Anticommutation bounds for the XYZ model on a ring of 7

With Pauli matrices X, Y, Z on 7 sites, H is the sum of
XᵢXⱼ + 2YᵢYⱼ − 4ZᵢZⱼ on i–j = 1–2, 1–7, 2–3, 3–4, 4–5, 5–6, 6–7
Bound its lowest eigenvalue E₀.

Bounds, including those on the stars' eigenvalues, are rounded outwards (lower ones down, upper ones up). Percentages come from the printed bounds.

The 21 terms alone give E₀ ≥ −7×1 − 7×2 − 7×4 = −49. If strings P anticommute in pairs, (Σ cP)² = Σ c². Split H into such groups, and add up their minima:
  X₁X₂ − 4Z₁Z₇ ≥ −√17
  2Y₁Y₂ + X₂X₃ ≥ −√5
  −4Z₁Z₂ + X₁X₇ ≥ −√17
  2Y₁Y₇ − 4Z₆Z₇ ≥ −√20
  2Y₂Y₃ − 4Z₃Z₄ ≥ −√20
  −4Z₂Z₃ + 2Y₃Y₄ ≥ −√20
  X₃X₄ − 4Z₄Z₅ ≥ −√17
  X₄X₅ + 2Y₅Y₆ ≥ −√5
  2Y₄Y₅ + X₅X₆ ≥ −√5
  −4Z₅Z₆ + 2Y₆Y₇ ≥ −√20
  X₆X₇ ≥ −1
So E₀ ≥ −3×√17 − 3×√5 − 4×√20 − 1 ≥ −37.967.

Halving some terms between two groups does better:
  X₁X₂ − 2Z₁Z₇ ≥ −√5
  2Y₁Y₂ − 2Z₂Z₃ ≥ −√8
  −2Z₁Z₂ + 2Y₁Y₇ ≥ −√8
  −2Z₁Z₂ + 2Y₂Y₃ ≥ −√8
  X₁X₇ − 2Z₆Z₇ ≥ −√5
  −2Z₁Z₇ + 2Y₆Y₇ ≥ −√8
  X₂X₃ − 2Z₃Z₄ ≥ −√5
  −2Z₂Z₃ + 2Y₃Y₄ ≥ −√8
  X₃X₄ − 2Z₄Z₅ ≥ −√5
  −2Z₃Z₄ + X₄X₅ ≥ −√5
  2Y₄Y₅ − 2Z₅Z₆ ≥ −√8
  −2Z₄Z₅ + 2Y₅Y₆ ≥ −√8
  X₅X₆ − 2Z₆Z₇ ≥ −√5
  −2Z₅Z₆ + X₆X₇ ≥ −√5
So E₀ ≥ −7×√5 − 7×√8 ≥ −35.452.

Or split H into stars, each with half of each of one site's bonds. Their lowest eigenvalues are at least −4.14 for {1…7}, so E₀ ≥ −28.98.

From above, take a stabilizer state with Z₁Z₂ = Z₁Z₇ = Z₂Z₃ = Z₃Z₄ = Z₄Z₅ = Z₅Z₆ = +1. Then Z₆Z₇ = Z₁Z₂·Z₁Z₇·Z₂Z₃·Z₃Z₄·Z₄Z₅·Z₅Z₆ = +1. The other 14 terms average 0, as each anticommutes with one of these (X₁X₂ with Z₁Z₇, Y₁Y₂ with Z₁Z₇, X₁X₇ with Z₁Z₂, Y₁Y₇ with Z₁Z₂, X₂X₃ with Z₁Z₂, Y₂Y₃ with Z₁Z₂, X₃X₄ with Z₂Z₃, Y₃Y₄ with Z₂Z₃, …). So E₀ ≤ −7×4 = −28.

Diagonalization certifies −28.46930 ≤ E₀ ≤ −28.46929. Relative to that upper bound, the groups are 25% off, the stars 1.8% and the stabilizer state 1.6%. A moment bound minimizes ⟨H⟩ requiring only ⟨O†O⟩ ≥ 0, for O in the span of 1 and:
  the 21 single Paulis (9 moments after symmetry): E₀ ≥ −46.921, 65% off
  the 21 terms, knowing only which anticommute (Lovász): E₀ ≥ −34.376, 21% off
  the terms, with their true products (18 moments): E₀ ≥ −28.909, 1.5% off
  + all strings on a site or bond (39 moments): E₀ ≥ −28.680, 0.74% off
  + products of touching terms (93 moments, 0.3 s): E₀ ≥ −28.4732, 0.014% off
  + products of any two terms (156 moments, 2 s): E₀ ≥ −28.4693, <0.001% off

Uncertified means of each type of term:
term | Lovász | last relaxation | a ground state
XX | −0.548 | 0.130 | 0.130
YY | −0.552 | −0.137 | −0.137
ZZ | 0.815 | 0.981 | 0.981